The best order of 6 unequal ions in a linear harmonic trap

6 classical particles move on the x axis: 4 of kind A (charge q = 1, trap energy 0.5x²) and 2 of kind B (charge q = 4, trap energy 0.5x²). A pair at distance r adds qq′/r. Find the order in the ground state, and enclose its energy E₀.

Bounds, including the cost of other orders, are rounded outwards (lower ones down, upper ones up), and the closest rival's energy down and its slack up. Percentages come from the printed bounds.

Clusters first. Write each trap energy as kx²/2. The k total 6, so Lagrange's identity bounds the trap energy below by Σ_pairs kk′r²/12, and each pair can be minimized alone.
pair | number | energy | best r | minimum
AA | 6 | (1/12)r² + 1/r | 1.817 | 0.8255
AB | 8 | (1/12)r² + 4/r | 2.884 | 2.0801
BB | 1 | (1/12)r² + 16/r | 4.579 | 5.2415
So E₀ ≥ 26.83. The sum of a triple's three such pair energies has the minimum (certified as below) AAA 2.763 (×4), AAB 5.277 (×12), BAB 9.524 (×4). Each pair lies in 4 triples, and dividing the total by 4 gives E₀ ≥ 28.11. The 15 clusters of 4, divided by 6, give 29.06. The 6 clusters of 5, divided by 4, give 29.81.

In a fixed order each pair energy is convex in x′ − x, so it lies above its tangent at trial positions, a constant force qq′/r². The particles then decouple. With G the net force on one from the others, minimizing kx²/2 − Gx gives E ≥ E_trial − Σ (kx − G)²/(2k) for that whole order. Take BAAAAB at −2.9, −1.2, −0.4, 0.4, 1.2, 2.9. For each later particle, a row gives the distance, the pair energy and the force on that particle.
B₁ | 1.7, 2.353, 1.384 | 2.5, 1.6, 0.64 | 3.3, 1.212, 0.367 | 4.1, 0.976, 0.238 | 5.8, 2.759, 0.476
A₂ | 0.8, 1.25, 1.563 | 1.6, 0.625, 0.391 | 2.4, 0.417, 0.174 | 4.1, 0.976, 0.238
A₃ | 0.8, 1.25, 1.563 | 1.6, 0.625, 0.391 | 3.3, 1.212, 0.367
A₄ | 0.8, 1.25, 1.563 | 2.5, 1.6, 0.64
A₅ | 1.7, 2.353, 1.384
particle | G | kx | slack
B₁ | −3.105 | −2.9 | 0.021
A₂ | −0.982 | −1.2 | 0.024
A₃ | −0.118 | −0.4 | 0.040
A₄ | 0.118 | 0.4 | 0.040
A₅ | 0.982 | 1.2 | 0.024
B₆ | 3.105 | 2.9 | 0.021
The rows' pair energies sum to 8.9 + 3.268 + 3.087 + 2.85 + 2.353, and the trap adds 10.010. The minimum for BAAAAB is therefore in [30.29, 30.47].

trial for BAAAAB | lower | upper | gap/E₀
equal spacing 1.2 from −3, matched to the equilibrium | 18 | 33 | 49%
equilibrium rounded to 0.1 | 30.29 | 30.47 | 0.59%
equilibrium rounded to 0.01 | 30.4363 | 30.4439 | 0.025%
equilibrium rounded to 0.001 | 30.4434246 | 30.4434324 | 2.6×10⁻⁵%
Measured from the final upper bound, the cluster bounds leave 12%, 7.7%, 4.5% and 2.1%.

The closest rival, ABAAAB, taken at −2.9, −1.6, −0.3, 0.5, 1.3, 3.1, has the unbalanced forces 0.131, −0.507, 0.516, −0.098, −0.049, −0.092, so it can't go below its energy less its slack, 33.792 − 0.281 = 33.511. Certifying all 9 orders (up to reflection) at their equilibria, in interval arithmetic, took 0.01 s.
rank | order | spacings | E, at least
1 | BAAAAB | 1.77, 0.79, 0.75, 0.79, 1.77 | 30.4434318
2 | ABAAAB | 1.26, 1.38, 0.76, 0.79, 1.78 | 33.77
3 | AAAABB | 0.85, 0.74, 0.73, 1.32, 2.37 | 35.03
4 | AABAAB | 0.84, 1.18, 1.27, 0.80, 1.79 | 35.35
5 | AAABAB | 0.84, 0.74, 1.20, 1.28, 1.82 | 35.74
6 | ABAABA | 1.24, 1.39, 0.78, 1.39, 1.24 | 37.29
7 | AABABA | 0.82, 1.16, 1.30, 1.42, 1.22 | 39.09
8 | AAABBA | 0.82, 0.73, 1.17, 1.99, 1.20 | 39.82
9 | AABBAA | 0.81, 1.14, 1.91, 1.14, 0.81 | 41.21
The first equilibrium's energy is at most 30.4434319. So 30.4434318 ≤ E₀ ≤ 30.4434319, and the ground state is BAAAAB. Any inequivalent order costs at least 3.3 more, about 11% of E₀.